Three proposed lower bounds for 7 electrons (4 up, 3 down) in a 3D trap

In the 3D continuum and in oscillator units, 7 electrons (4 up, 3 down) have H = Σ (pᵢ² + rᵢ²)/2 + Σ 12/rᵢⱼ, with 21 pairs. E is the lowest energy.
Test these claims.
(a) Use 1/r ≥ 3/(2·4.5) − r²/(2·4.5³) and Σ rᵢⱼ² ≤ 7Σ rᵢ², then fill the softened oscillator: E ≥ (31/2)·√(1 − 84/4.5³) + 378/4.5.
(b) Use 1/r ≥ 3/(2·4.5) − r²/(2·4.5³). An antisymmetric state of 7 fermions needs 9 quanta, so E ≥ 3/2 + 18·√(1 − 84/4.5³) + 378/4.5.
(c) Add a neutralizing ball of radius 4.5. The field's energy is positive, so Σ 1/rᵢⱼ ≥ 0.9·7²/4.5 − Σ rᵢⱼ²/(2·4.5³), and E ≥ 3/2 + 14·√(1 − 84/4.5³) + 529.2/4.5.

Final and intermediate bounds are rounded outwards (lower ones down, upper ones up) unless marked otherwise, with their coefficients rounded in the safe direction. Gaps come from the printed bounds.

1. A determinant. Fill the unit oscillator's orbitals, labelled by Cartesian quanta: (0,0,0) (1,0,0) (0,1,0) (0,0,1) for spin up; (0,0,0) (1,0,0) (0,1,0) for spin down. The pair distribution follows from the form factors ⟨a|e^(ik·r)|b⟩, quoted without e^(−x/2), where x = k²/2. Each mode contributes the Laguerre polynomial Lₙ(y) on the diagonal, and the squared modulus (m!/n!)y^(n−m)[Lₘ^(n−m)(y)]² between m < n quanta, with y half the square of that component of k. The squared form factors between different orbitals average to x/3 for (0,0,0)(1,0,0), (0,0,0)(0,1,0), (0,0,0)(0,0,1); x²/15 for (1,0,0)(0,1,0), (1,0,0)(0,0,1), (0,1,0)(0,0,1).
Averaged over directions, the square of the diagonal form factors' sum is 49 − 70x/3 + 43x²/15.
Exchange removes the sum of all squared moduli, 4 + x² (spin up) and 3 + 8x²/15 (spin down).
Halving the rest, Σ⟨e^(ik·rᵢⱼ)⟩ = (21 − 35x/3 + 2x²/3)e^(−x). By Fourier transformation, xʲe^(−x) adds to ⟨rˢ⟩ the Gaussian's value times (−s/2)(1 − s/2)…(j − 1 − s/2).
In Σ⟨1/rᵢⱼ⟩ the powers of x count as 1, 1/2, 3/4 times √(2/π), which gives (21 − 35/6 + 1/2)·√(2/π) ≤ 12.501.
No particle can lose a quantum, so the centre of mass is in its ground state, and the relative motion has the oscillator energy 5 + 9 = 14, half of it kinetic.

2. The upper bound. Stretching only the relative coordinates by t gives ⟨H⟩ ≤ 3/2 + 7/t² + 7t² + 150.02/t. At t = 2.2, E ≤ 105.1.

3. A bound that holds. 1/r is convex in r², so 1/r ≥ 3/(2d) − r²/(2d³) for any d > 0, which leaves a solvable oscillator. The sum of rᵢⱼ² is the particle number times the sum of squared distances from the centre of mass, so only the relative modes soften, to a frequency Ω. Here Ω² = 1 − 84/d³ and the constant is 378/d. Filling shells, the relative modes give at least 14Ω. At and near the optimized d:
d = 4.5: Ω = √(1 − 84/4.5³) ≥ 0.2796 and E ≥ 3/2 + 14·0.2796 + 378/4.5 ≥ 89.4
d = 5.6: Ω = √(1 − 84/5.6³) ≥ 0.7222 and E ≥ 3/2 + 14·0.7222 + 378/5.6 ≥ 79.1

4. The claims.
(a) comes to 88.3 (rounded down), and is sound. It softens the centre of mass too, which step 3 avoids.
(b) comes to about 90.5, which the bounds here don't decide. The argument fails. The spatial function is antisymmetric only within the 4 up and the 3 down, which needs five quanta.
(c) comes to 123.0 (rounded down), and is false: the trial state lies at least 17.9 below it. The field's energy includes each electron's own, which has to be made finite by smearing and then subtracted. With balls, that takes off at least 0.9·7^(4/3)/4.5.

Result: 89.4 ≤ E ≤ 105.1. Relative to the trial energy's rise above the free level, 105.1 − 31/2 = 89.6, the gaps are 17.5% (tangent) and 18.75% (claim (a)).